Intermediate Hamiltonians for a power plus a logarithm

In the continuum in three dimensions, H = −∇² + V(r) (ħ = 1, mass ½), with V(r) = r² − 4 ln r. Bound the lowest level E with ℓ = 0 and with ℓ = 1, by splitting off a solvable harmonic Hamiltonian H₀ and projecting the rest on N functions. Errors, in brackets, are relative to the kinetic energy.

Bounds are rounded outwards (lower ones down, upper ones up). Errors come from the printed numbers.

Write H = H₀ + W with W > 0. By Cauchy–Schwarz, W ≥ Σ|i⟩(B⁻¹)ᵢⱼ⟨j| for any N functions, where Bᵢⱼ = ⟨i|1/W|j⟩. Bazley takes H₀'s lowest eigenstates, so the levels are bounded below by those of an N×N matrix, but capped at the first level of H₀ that is left out. Ritz's upper bound uses ⟨i|W|j⟩ in place of B⁻¹. Integrals and eigenvalues are enclosed in interval arithmetic, and errors are measured from the middle of a validated node count's interval. The tables give that matrix's lowest eigenvalue, the cap, and the resulting bounds.

For ℓ = 0, 2.148730 < E < 2.148731, with a kinetic energy near 0.880, and the next level is between 5.29865 and 5.29866, with a kinetic energy near 2.67. The base potential 0.64r² − 1.83 leaves W = 1.83 + 0.36r² − 4 ln r. H₀'s levels begin 0.57, 3.77 and 6.97, and its first two reduced radial functions are r e^(−2r²/5) and (1 − 8r²/15)r e^(−2r²/5). In the first, ⟨1/W⟩ ≈ 0.850758, whose inverse 1.17542 replaces ⟨W⟩ ≈ 1.98573. For N = 2, with normalized functions, B ≈ [[0.8507576, −0.5832221], [−0.5832221, 1.487845]] and B⁻¹ ≈ [[1.60736, 0.630069], [0.630069, 0.919095]].
N | matrix's lowest | cap | lower | Ritz | lower, next level
1 | 1.7454 | 3.77 | 1.745 (46%) | 2.556 (46%) | 3.77 (57%)
2 | 2.0282 | 6.97 | 2.028 (14%) | 2.183 (3.9%) | 4.83 (18%)
3 | 2.1346 | 10.17 | 2.134 (1.7%) | 2.1524 (0.42%) | 4.99 (12%)
4 | 2.14238 | 13.37 | 2.1423 (0.73%) | 2.1502 (0.17%) | 5.231 (2.5%)
6 | 2.14512 | 19.77 | 2.1451 (0.41%) | 2.14933 (0.068%) | 5.283 (0.59%)

Lowering the base to 0.64r² − 6.6 makes W more nearly constant, but lowers the caps. In its lowest state, ⟨1/W⟩ ≈ 0.1539857, whose inverse 6.49411 replaces ⟨W⟩ ≈ 6.75573. For N = 2, with normalized functions, B ≈ [[0.1539857, −0.02328195], [−0.02328195, 0.1675625]] and B⁻¹ ≈ [[6.63346, 0.921686], [0.921686, 6.09599]].
N | matrix's lowest | cap | lower | Ritz | lower, next level
1 | 2.2941 | −1 | −1.00 (358%) | 2.556 (46%) | −1.00 (236%)
2 | 2.14554 | 2.2 | 2.1455 (0.37%) | 2.183 (3.9%) | 2.20 (116%)
3 | 2.14578 | 5.4 | 2.1457 (0.34%) | 2.1524 (0.42%) | 5.285 (0.51%)
4 | 2.14668 | 8.6 | 2.1466 (0.24%) | 2.1502 (0.17%) | 5.286 (0.47%)
6 | 2.14733 | 15 | 2.1473 (0.16%) | 2.14933 (0.068%) | 5.2932 (0.20%)
The cap sets the lower bound on E at N = 1.
The lowered base gives the better lower bound on E at N = 2, 3, 4 and 6.

For ℓ = 1, 3.153282 < E < 3.153283, with a kinetic energy near 1.72, and the next level is between 6.54788 and 6.54789, with a kinetic energy near 3.63. With the base 0.64r² − 1.83, H₀'s levels begin 2.17, 5.37 and 8.57, and its first two reduced radial functions are r²e^(−2r²/5) and (1 − 8r²/25)r²e^(−2r²/5). In the first, ⟨1/W⟩ ≈ 1.326956, whose inverse 0.753604 replaces ⟨W⟩ ≈ 1.10240. For N = 2, with normalized functions, B ≈ [[1.326956, −0.5535169], [−0.5535169, 1.384432]] and B⁻¹ ≈ [[0.904444, 0.361610], [0.361610, 0.866895]].
N | matrix's lowest | cap | lower | Ritz | lower, next level
1 | 2.924 | 5.37 | 2.92 (14%) | 3.28 (7.4%) | 5.37 (32%)
2 | 3.034 | 8.57 | 3.03 (7.2%) | 3.183 (1.7%) | 6.27 (7.7%)
3 | 3.135996 | 11.77 | 3.135 (1.1%) | 3.1565 (0.19%) | 6.30 (6.8%)
4 | 3.14917 | 14.97 | 3.1491 (0.24%) | 3.15397 (0.040%) | 6.484 (1.8%)
6 | 3.15207 | 21.37 | 3.1520 (0.075%) | 3.15344 (0.0092%) | 6.5407 (0.20%)

Lowering the base to 0.64r² − 6.6 makes W more nearly constant, but lowers the caps. In its lowest state, ⟨1/W⟩ ≈ 0.1729953, whose inverse 5.78050 replaces ⟨W⟩ ≈ 5.87240. For N = 2, with normalized functions, B ≈ [[0.172995, −0.0145981], [−0.0145981, 0.171431]] and B⁻¹ ≈ [[5.82235, 0.495799], [0.495799, 5.87547]].
N | matrix's lowest | cap | lower | Ritz | lower, next level
1 | 3.1805 | 0.6 | 0.60 (148%) | 3.28 (7.4%) | 0.60 (164%)
2 | 3.14846 | 3.8 | 3.1484 (0.28%) | 3.183 (1.7%) | 3.80 (76%)
3 | 3.15099 | 7 | 3.1509 (0.14%) | 3.1565 (0.19%) | 6.535 (0.35%)
4 | 3.152389 | 10.2 | 3.15238 (0.052%) | 3.15397 (0.040%) | 6.5393 (0.24%)
6 | 3.152923 | 16.6 | 3.15292 (0.021%) | 3.15344 (0.0092%) | 6.5460 (0.052%)
The cap sets the lower bound on E at N = 1.
The lowered base gives the better lower bound on E at N = 2, 3, 4 and 6.